Two-electron density-matrix bounds for triplet HfH₂ with H1–Hf–H2 at 165°, (6e, 8o)

The model geometry, chosen for the triplet, is C2v, with these bond lengths in Å: each Hf–H 1.86. Angle: H1–Hf–H2 120°. From there the angle H1–Hf–H2 is set to 165°. H is the Coulomb Hamiltonian of 6 electrons in the 8 natural orbitals of a ³A₁ CASSCF/def2-SVP (core potential on Hf) solution, with 4 inner orbitals (2 a₁, 1 b₁, 1 b₂) kept full. This finite model is defined by its integrals in double precision, and its lower bounds say nothing about the continuum.

Orbitals (C2v labels; main atomic weights; outer means beyond the valence shells):
1 (a₁): σ(Hf–H); H 1s 62%, Hf 5d 20%
2 (b₂): nonbonding; H 1s 92%
3 (a₁): on Hf; Hf 5d 52%, Hf 6s 46%
4 (a₁): Hf 5d
5 (a₁): σ*(Hf–H); H 1s 34%, Hf 6s 34%
6 (b₂): outer H s
7 (a₂): partly outer H p
8 (b₁): outer H p

The determinant Φ with occupations |22110000⟩ and unpaired spins up lies at −48.5038 hartree. E is H's lowest triplet eigenvalue, in millihartree (mEh) from there, and −E will be called the correlation energy. How closely does each positivity condition bound E, and what does it forbid?

Energy bounds are rounded outwards (lower ones down, upper ones up). The gaps and percentages that follow come from the printed numbers, and are rounded down where marked ≥.

⟨H⟩ is linear in the one- and two-electron density matrices (the moments), so its minimum under conditions that every state obeys is a lower bound, here certified in interval arithmetic. The minimizing moments are called the optimum. With annihilators a, occupations n = a†a and their total N, ⟨B†B⟩ ≥ 0 for any linear combination B of monomials aa (D), a†a† (Q) or a†a (G). For aaa (T1) or a†aa (T2), the three-electron terms cancel in ⟨B†B + BB†⟩ ≥ 0. With S_z = S = 1, the sum rules are ⟨X(N↑ − 4)⟩ = ⟨X(N↓ − 2)⟩ = ⟨XS₊⟩ = 0 for X = 1 or a†a. They fix 6 ↑↑, 8 ↑↓ and 1 ↓↓ electron pairs, and 6, 24 and 15 hole pairs. The 840 distinct moments fill blocks of these sizes.
operators | A₁ | A₂ | B₁ | B₂
D, Q, ΔS_z = 0 | 22 | 12 | 12 | 18
D, Q, ΔS_z = ±1 | 7 | 6 | 6 | 9
G, ΔS_z = 0 | 44 | 24 | 24 | 36
G, ΔS_z = ±1 | 22 | 12 | 12 | 18
T1, ΔS_z = ±1/2 | 58 | 52 | 52 | 62
T1, ΔS_z = ±3/2 | 10 | 15 | 15 | 16
T2, ΔS_z = ±1/2 | 206 | 164 | 164 | 202
T2, ΔS_z = ±3/2 | 58 | 52 | 52 | 62

H couples Φ by V = 120 mEh to a function with occupations |11111100⟩ that lies Δ = 1813 above it, so those two alone reach about Δ/2 − √(V² + Δ²/4) = −7.9. Full CI (366 ³A₁ functions) gives a state Ψ with the leading weights |22110000⟩ 0.976, |11111100⟩ 0.0078, |20112000⟩ 0.0033, |20110200⟩ 0.0024, |11110011⟩ 0.0024, |02112000⟩ 0.0021 and occupations 1.979, 1.973, 1.001, 1.000, 0.021, 0.016, 0.005, 0.005. Ψ proves E ≤ −35.5205 and is numerically exact, so a lower bound's gap to that is its own slack. Among cheaper upper bounds, CISD (71 functions) gives −35.09, CISDT (213 functions) gives −35.12 and CISDTQ (336 functions) gives −35.5205, with excitations counted by orbital occupations.

In the ladder, Pauli caps each spin orbital at one electron. An eigenvalue is the least value of a condition's mean square over B with coefficients of norm 1, and the last column has those below −10⁻⁵ of the next two conditions, at each optimum.
conditions | E ≥ | gap | gap over −E | seconds | eigenvalues
D | −2074 | 2038.4795 | 5739% | 0.5 | Q −2.0, G −6.5
D+Pauli | −950 | 914.4795 | 2575% | 0.4 | Q −1.0, G −3.4
DQ | −54.52 | 18.9995 | 53% | 0.5 | G −0.068, T1 −0.036
DG | −36.463 | 0.9425 | 2.7% | 0.6 | Q −0.0061, T1 −0.0064
DQG | −36.272 | 0.7515 | 2.1% | 0.7 | T1 −0.0014, T2 −0.0026
DQG+T1 | −35.879 | 0.3585 | 1.0% | 1.2 | T2 −0.0018
DQG+T2 | −35.5233 | 0.0028 | 0.0079% | 7.8 | –
DQG+T1+T2 | −35.5230 | 0.0025 | 0.0070% | 9.2 | –

D alone lets orbital 2 [nonbonding] hold 2.85 electrons, and Pauli closes 55% of the D gap.

The D+Pauli optimum violates Q, for example on orbitals 2 [nonbonding] and 4 [Hf 5d]. For B = a†₂↑a†₄↑, B†B = (1−n₂↑)(1−n₄↑) = 1 − n₂↑ − n₄↑ + n₂↑n₄↑ has the rounded mean 0.000 in Ψ, but −0.914 in that optimum. In all, Q closes 98% of the D+Pauli gap. Imposing this inequality alone gives E ≥ −931, or 2.1% of the gain from Q. All of Q on these 2 orbitals gives E ≥ −931, or 2.1% of that gain.

The DQ optimum violates G, for example on orbitals 7 [partly outer H p] and 8 [outer H p]. For B = a†₇↑a₈↑, B†B = (1−n₇↑)n₈↑ = n₈↑ − n₇↑n₈↑ has the mean 0.002 in Ψ, but −0.011 in that optimum. In all, G closes 96% of the DQ gap. Imposing this inequality alone gives E ≥ −54.29, or 1.3% of the gain from G. All of G on these 2 orbitals gives E ≥ −51.41, or 17% of that gain.

The DG optimum violates Q, for example on orbitals 1 [σ(Hf–H)], 2 [nonbonding], 5 [σ*(Hf–H)] and 6 [outer H s]. Take B₁ = a†₆↑a†₆↓, B₂ = a†₅↑a†₅↓, B₃ = a†₂↑a†₂↓ and B₄ = a†₁↑a†₁↓.
rounded mean of | Ψ | DG
B₁†B₁ = (1−n₆↑)(1−n₆↓) = 1 − n₆↑ − n₆↓ + n₆↑n₆↓ | 0.9874 | 0.9877
B₂†B₂ = (1−n₅↑)(1−n₅↓) = 1 − n₅↑ − n₅↓ + n₅↑n₅↓ | 0.9853 | 0.9876
B₃†B₃ = (1−n₂↑)(1−n₂↓) = 1 − n₂↑ − n₂↓ + n₂↑n₂↓ | 0.0077 | 0.0070
B₄†B₄ = (1−n₁↑)(1−n₁↓) = 1 − n₁↑ − n₁↓ + n₁↑n₁↓ | 0.0047 | 0.0047
B₁†B₂ = a₆↓a₆↑a†₅↑a†₅↓ = a†₅↑a†₅↓a₆↓a₆↑ | 0.0046 | 0.0048
B₁†B₃ = a₆↓a₆↑a†₂↑a†₂↓ = a†₂↑a†₂↓a₆↓a₆↑ | −0.0490 | −0.0543
B₁†B₄ = a₆↓a₆↑a†₁↑a†₁↓ = a†₁↑a†₁↓a₆↓a₆↑ | −0.0355 | −0.0367
B₂†B₃ = a₅↓a₅↑a†₂↑a†₂↓ = a†₂↑a†₂↓a₅↓a₅↑ | −0.0570 | −0.0609
B₂†B₄ = a₅↓a₅↑a†₁↑a†₁↓ = a†₁↑a†₁↓a₅↓a₅↑ | −0.0460 | −0.0540
B₃†B₄ = a₂↓a₂↑a†₁↑a†₁↓ = a†₁↑a†₁↓a₂↓a₂↑ | 0.0058 | 0.0020
For B = B₁ + B₂ + 8B₃ + 8B₄, the last column gives ⟨B†B⟩ = 0.9877 + 0.9876 + 64×0.0070 + 64×0.0047 + 2×0.0048 − 16×0.0543 − 16×0.0367 − 16×0.0609 − 16×0.0540 + 128×0.0020 = −0.3047, against 0.5179 in Ψ. In all, Q closes 20% of the DG gap. Imposing this 4×4 block alone gives E ≥ −36.453, or 5.2% of the gain from Q. All of Q on these 4 orbitals gives E ≥ −36.430, or 17% of that gain.

The DQG optimum violates T1, for example on orbitals 1 [σ(Hf–H)], 2 [nonbonding], 3 [on Hf] and 5 [σ*(Hf–H)]. Take B₁ = a₅↓a₃↑a₂↑ and B₂ = a₅↓a₂↑a₁↑ (braces are anticommutators).
rounded mean of | Ψ | DQG
{B₁†, B₁} = n₂↑n₃↑n₅↓ + (1−n₂↑)(1−n₃↑)(1−n₅↓) = 1 − n₂↑ − n₃↑ − n₅↓ + n₂↑n₃↑ + n₂↑n₅↓ + n₃↑n₅↓ | 0.00426 | 0.00369
{B₂†, B₂} = n₁↑n₂↑n₅↓ + (1−n₁↑)(1−n₂↑)(1−n₅↓) | 0.00063 | 0.00052
{B₁†, B₂} = −[n₂↑n₅↓ − (1−n₂↑)(1−n₅↓)]a†₃↑a₁↑ = (1 − n₂↑ − n₅↓)a†₃↑a₁↑ | 0.00144 | 0.00181
In the last column the cross term's size exceeds the Cauchy–Schwarz limit √(0.00369×0.00052) = 0.00139. For B = B₁ − 2B₂, ⟨B†B + BB†⟩ = 0.00369 + 4×0.00052 − 4×0.00181 = −0.00147, against 0.00102 in Ψ. In all, T1 closes 52% of the DQG gap. Imposing this 2×2 block alone gains next to nothing. All of T1 on these 4 orbitals gives E ≥ −36.260, or 3.1% of the gain from T1.

The DQG optimum violates T2, for example on orbitals 1 [σ(Hf–H)], 2 [nonbonding], 5 [σ*(Hf–H)] and 6 [outer H s]. Take B₁ = a†₅↓a₆↑a₁↑ and B₂ = a†₅↓a₅↑a₂↑.
rounded mean of | Ψ | DQG
{B₁†, B₁} = n₁↑(1−n₅↓)n₆↑ + (1−n₁↑)n₅↓(1−n₆↑) = n₅↓ − n₁↑n₅↓ + n₁↑n₆↑ − n₅↓n₆↑ | 0.0050 | 0.0058
{B₂†, B₂} = n₂↑n₅↑(1−n₅↓) + (1−n₂↑)(1−n₅↑)n₅↓ | 0.0038 | 0.0013
{B₁†, B₂} = [(1−n₅↓) + n₅↓]a†₁↑a†₆↑a₅↑a₂↑ = a†₁↑a†₆↑a₅↑a₂↑ | −0.0042 | −0.0034
In the last column the cross term's size exceeds the Cauchy–Schwarz limit √(0.0058×0.0013) = 0.0027. For B = B₁ + 2B₂, ⟨B†B + BB†⟩ = 0.0058 + 4×0.0013 − 4×0.0034 = −0.0026, against 0.0034 in Ψ. In all, T2 closes 99.6% of the DQG gap. Imposing this 2×2 block alone gives E ≥ −36.259, or 1.7% of the gain from T2. All of T2 on these 4 orbitals gives E ≥ −36.104, or 22% of that gain.

The DQG+T1 optimum violates T2, for example on orbitals 2 [nonbonding], 7 [partly outer H p] and 8 [outer H p]. Take B₁ = a†₇↑a₈↓a₂↓ and B₂ = a†₈↑a₇↓a₂↓.
rounded mean of | Ψ | DQG+T1
{B₁†, B₁} = n₂↓(1−n₇↑)n₈↓ + (1−n₂↓)n₇↑(1−n₈↓) = n₇↑ − n₂↓n₇↑ + n₂↓n₈↓ − n₇↑n₈↓ | 0.00141 | 0.00131
{B₂†, B₂} = n₂↓n₇↓(1−n₈↑) + (1−n₂↓)(1−n₇↓)n₈↑ | 0.00111 | 0.00044
{B₁†, B₂} = −[n₂↓ + (1−n₂↓)]a†₈↑a†₈↓a₇↓a₇↑ = −a†₈↑a†₈↓a₇↓a₇↑ | −0.00124 | −0.00102
In the last column the cross term's size exceeds the Cauchy–Schwarz limit √(0.00131×0.00044) = 0.00076. For B = B₁ + B₂, ⟨B†B + BB†⟩ = 0.00131 + 0.00044 − 2×0.00102 = −0.00029, against 0.00004 in Ψ. In all, T2 closes 99.3% of the DQG+T1 gap. Imposing this 2×2 block alone gives E ≥ −35.876, or 0.8% of the gain from T2. All of T2 on these 3 orbitals gives E ≥ −35.865, or 3.9% of that gain.

The optima's moments, here and above, are uncertified. In this selection, n with no arrow counts both spins, and S is an orbital's spin.
rounded mean of | Ψ | DQG+T1+T2 | DQG+T1 | DQG | DQ
n₁ | 1.979 | 1.979 | 1.979 | 1.979 | 1.976
n₂ | 1.973 | 1.973 | 1.973 | 1.972 | 1.967
n₃ | 1.001 | 1.001 | 1.001 | 1.001 | 1.003
n₄ | 1.000 | 1.000 | 1.000 | 1.000 | 0.997
n₅ | 0.021 | 0.021 | 0.020 | 0.020 | 0.021
n₆ | 0.016 | 0.016 | 0.017 | 0.017 | 0.019
n₇ | 0.005 | 0.005 | 0.006 | 0.006 | 0.009
n₈ | 0.005 | 0.005 | 0.005 | 0.005 | 0.008
a†₅↑a†₅↓a₂↓a₂↑ | −0.057 | −0.057 | −0.056 | −0.059 | −0.073
a†₆↑a†₆↓a₂↓a₂↑ | −0.049 | −0.049 | −0.050 | −0.054 | −0.063
a†₅↑a†₅↓a₁↓a₁↑ | −0.046 | −0.046 | −0.049 | −0.054 | −0.066
S₃·S₄ | 0.249 | 0.249 | 0.249 | 0.249 | 0.248
S₁·S₂ | −0.008 | −0.008 | −0.006 | −0.005 | −0.006

So −35.5230 ≤ E ≤ −35.5205. CISD provably holds at least 35.09/36.272 ≥ 96.7% of the correlation energy by DQG, and 35.09/35.5230 ≥ 98.7% by DQG+T1+T2.